Casimir inequalities for the spin-½ Heisenberg meta-phenylene chain

Each cell n ∈ ℤ has spins aₙ, bₙ, cₙ, dₙ, fₙ and gₙ of length ½ (ħ = 1), and

H = Σₙ [aₙ·bₙ + bₙ·cₙ + cₙ·fₙ + fₙ·gₙ + aₙ·dₙ + dₙ·gₙ + gₙ·aₙ₊₁].

Bound the ground-state energy per cell, e, in exact rationals by adding angular momenta.

Bounds and percentage ranges are rounded outwards (lower ends down, upper ends up), but a fraction's decimal after ≈ is rounded to the nearest. The gap and percentages come from the printed bounds.

Averaged over n, let x = ⟨aₙ·bₙ + fₙ·gₙ⟩/2, y = ⟨bₙ·cₙ + cₙ·fₙ⟩/2, z = ⟨aₙ·dₙ + dₙ·gₙ⟩/2 and u = ⟨gₙ·aₙ₊₁⟩, so that e = 2x + 2y + 2z + u. A block here is two groups of spins, with one coupling inside each and one between them. The pairs in a group of total length A add up to [A(A + 1) − Σs(s + 1)]/2, and groups of lengths A ≥ B have a scalar product in [−B(A + 1), AB]. A block's lowest level, averaged over its images under the lattice's symmetries, is a linear inequality on the means, and a linear program combines these.

Single bonds give x ≥ −3/4, y ≥ −3/4, z ≥ −3/4 and u ≥ −3/4, so e ≥ −3/2 − 3/2 − 3/2 − 3/4 = −21/4 = −5.25.

Blocks of three spins:
- b₁·(a₁ + c₁) ≥ −½×(1 + 1), so x + y ≥ −1 (the last optimum had −3/2).
- g₁·(f₁ + a₂) ≥ −½×(1 + 1), so x + u ≥ −1 (was −3/2).
- c₁·(b₁ + f₁) ≥ −½×(1 + 1), so y ≥ −1/2 (was −3/4).
- d₁·(a₁ + g₁) ≥ −½×(1 + 1), so z ≥ −1/2 (was −3/4).
Then e = (x + y) + (x + u) + y + 2z ≥ −1 − 1 − 1/2 − 1 = −7/2 = −3.5. An optimal point is x = −1/2, y = −1/2, z = −1/2, u = −1/2.

Blocks of four spins:
- g₁·(d₁ + f₁ + a₂) ≥ −½×(3/2 + 1), so x + z + u ≥ −5/4 (was −3/2).
Then e = (x + y) + (x + z + u) + y + z ≥ −1 − 5/4 − 1/2 − 1/2 = −13/4 = −3.25. An optimal point is x = −1/2, y = −1/2, z = −1/2, u = −1/4. Such blocks of five or six gain nothing in x, y, z and u alone.

All two-group blocks of up to six among seven consecutive spins (ordered a₁, b₁, c₁, d₁, f₁, g₁, a₂, …), with 22 unknowns, stay at −13/4.

From above, take products of blocks in which two groups at full length are coupled to their least total spin. The projection theorem gives the moments, and a bond between blocks has their product. Periods of 1 and 2 cells were searched.
- Single spins, repeated every two cells: point a₁, c₁, g₁, b₂, d₂, f₂ up and b₁, d₁, f₁, a₂, c₂, g₂ down. Then x = −1/4, y = −1/4, z = −1/4 and u = −1/4, so e ≤ −7/4 = −1.75.
- Pairs, repeated every cell: couple a₁ with d₁ to a singlet, so that ⟨a₁·d₁⟩ = −3/4; likewise b₁ with c₁; likewise f₁ with g₁. Then x = (0 − 3/4)/2 = −3/8, y = (−3/4 + 0)/2 = −3/8, z = (0 − 3/4)/2 = −3/8 and u = 0, so e ≤ −9/4 = −2.25.
- Up to five spins, repeated every two cells: couple a₁ + g₁ (spin 1) with d₁ to total spin ½, pointing up, so that, for example, ⟨a₁·d₁⟩ = −1/2, ⟨aᶻ₁⟩ = 1/3 and ⟨dᶻ₁⟩ = −1/6; likewise b₁ + f₁ with c₁, pointing down; likewise a₂ + g₂ with d₂, pointing down; likewise b₂ + f₂ with c₂, pointing up. Then x = −1/9, y = −1/2, z = −1/2 and u = −1/9, so e ≤ −7/3 ≈ −2.3333.

Numerically, weighted clusters of 13 spins certify e ≥ −2.919 (0.4 s for the best cluster tried), and a matrix-product state of bond dimension 32 certifies e ≤ −2.906 (1 s). The gap between the rational bounds −13/4 and −7/3 is 0.917, about 32% of |e| ≈ 2.906. By the numerical bounds, the rational lower bound's own error is 36 to 38% of that gap.

The matrix-product state has x = −0.431, y = −0.469, z = −0.442 and u = −0.221 (uncertified). Its excess over −13/4 is the sum of each inequality's slack times its multiplier:

inequality | slack | multiplier | product
x + y ≥ −1 | 0.100 | 1 | 0.100
x + z + u ≥ −5/4 | 0.156 | 1 | 0.156
y ≥ −1/2 | 0.031 | 1 | 0.031
z ≥ −1/2 | 0.058 | 1 | 0.058

These products, from the rounded means, add up to 0.345.

With coupling J on the u bonds, e = 2x + 2y + 2z + Ju. The inequalities above give:

J | optimal x, y, z, u | e ≥
0 to 2 | −1/2, −1/2, −1/2, −1/4 | −3 − (1/4)J
2 to 4 | −1/4, −1/2, −1/4, −3/4 | −2 − (3/4)J